Two coupled potential curves

(a) A particle on the line with two internal states has H = −d²/dx² + [[V₁, C], [C, V₂]] (ħ²/2m = 1), with V₁ = 4x² + 2x, V₂ = 4x² − 4x + 4 and C = 2x. Enclose its lowest energy E₀.
(b) As in (a), with V₁ = 4x² + 4x.

Bounds are rounded outwards (lower ones down, upper ones up). Gaps and percentages come from the rounded numbers as printed.

(a) Each channel obeys −d²/dx² ≥ W′ − W² with a W of its own. So with Uᵢ = Vᵢ + Wᵢ′ − Wᵢ², H ≥ E if U₁ > E and (U₁ − E)(U₂ − E) ≥ C² everywhere.

Take W₁ = W₂ = 4x/3 + 1/3, and E = 5/6. Then
  U₁ − E = 20x²/9 + 10x/9 + 7/18 = (20/9)(x + 1/4)² + 1/4
  U₂ − E = 20x²/9 − 44x/9 + 79/18
  (U₁ − E)(U₂ − E) − C² = 400x⁴/81 − 680x³/81 + 32x²/27 + 241x/81 + 553/324 = (x + 1/4)²[(400/81)(x − 11/10)² + 16/57] + (1/19)(x + 5)²
so E₀ ≥ 5/6 > 0.83.

Take W₁ = 7x/4 + 1/2 and W₂ = 5x/4 − 1/2, and E = 7/5. Then
  U₁ − E = 15x²/16 + x/4 + 1/10 = (15/16)(x + 2/15)² + 1/12
  U₂ − E = 39x²/16 − 11x/4 + 18/5
  (U₁ − E)(U₂ − E) − C² = 585x⁴/256 − 63x³/32 − 171x²/160 + 5x/8 + 9/25 = (x + 2/5)²[(585/256)(x − 54/65)² + 413/19760] + (5/988)(x − 227/50)²
so E₀ ≥ 7/5 = 1.4.

Upper bound. Put exp(−a(x − bᵢ)²/2) in channel i, with overlap exp(−a(b₁ − b₂)²/4). For a = 2, b₁ = −1/4 and b₂ = 1, the channels' energies are 1 + 1 − 1/4 = 7/4 and 1 + 1 + 4 = 6, and their coupling is 3e^(−25/32)/4. So E₀ ≤ 31/8 − √((17/8)² + 9e^(−25/16)/16) < 1.73.

So 1.40 ≤ E₀ ≤ 1.73, a gap of 17% of the height above the lower adiabatic curve's minimum (1.92). Numerically (uncertified) E₀ ≈ 1.619. On the same scale the lower bounds 0.83 and 1.40 miss it by 41% and 11%, and the upper by 5.8%.

(b) Take W₁ = W₂ = 5x/4 + 1/2, and E = −1/6. Then
  U₁ − E = 39x²/16 + 11x/4 + 7/6 = (39/16)(x + 22/39)² + 61/156
  U₂ − E = 39x²/16 − 21x/4 + 31/6
  (U₁ − E)(U₂ − E) − C² = 1521x⁴/256 − 195x³/32 − 3x² + 97x/12 + 217/36 = (x + 2/3)²[(1521/256)(x − 46/39)² + 89/32] + 2(x − 5/48)² + 421/384
so E₀ ≥ −1/6 > −0.167.

Take W₁ = 9x/5 + 1 and W₂ = 4x/5 − 1/10, and E = 3/5. Then
  U₁ − E = 19x²/25 + 2x/5 + 1/5 = (1/5)(x + 1)² + 14x²/25
  U₂ − E = 84x²/25 − 96x/25 + 419/100
  (U₁ − E)(U₂ − E) − C² = 1596x⁴/625 − 984x³/625 − 4199x²/2500 + 227x/250 + 419/500 = (x + 1/2)²[(1596/625)(x − 215/266)² + 10959/85253] + (169/12820)(x + 353/65)²
so E₀ ≥ 3/5 = 0.6.

For a = 2, b₁ = −1/2 and b₂ = −1, the channels' energies are 1 + 1 − 1 = 1 and 1 + 1 + 12 = 14, and their coupling is −3e^(−1/8)/2. So E₀ ≤ 15/2 − √((13/2)² + 9e^(−1/4)/4) < 0.867.

So 0.600 ≤ E₀ ≤ 0.867, a gap of 14% of the height above the lower adiabatic curve's minimum (1.97). Numerically (uncertified) E₀ ≈ 0.8395. On the same scale the lower bounds −0.167 and 0.600 miss it by 51% and 12%, and the upper by 1.4%.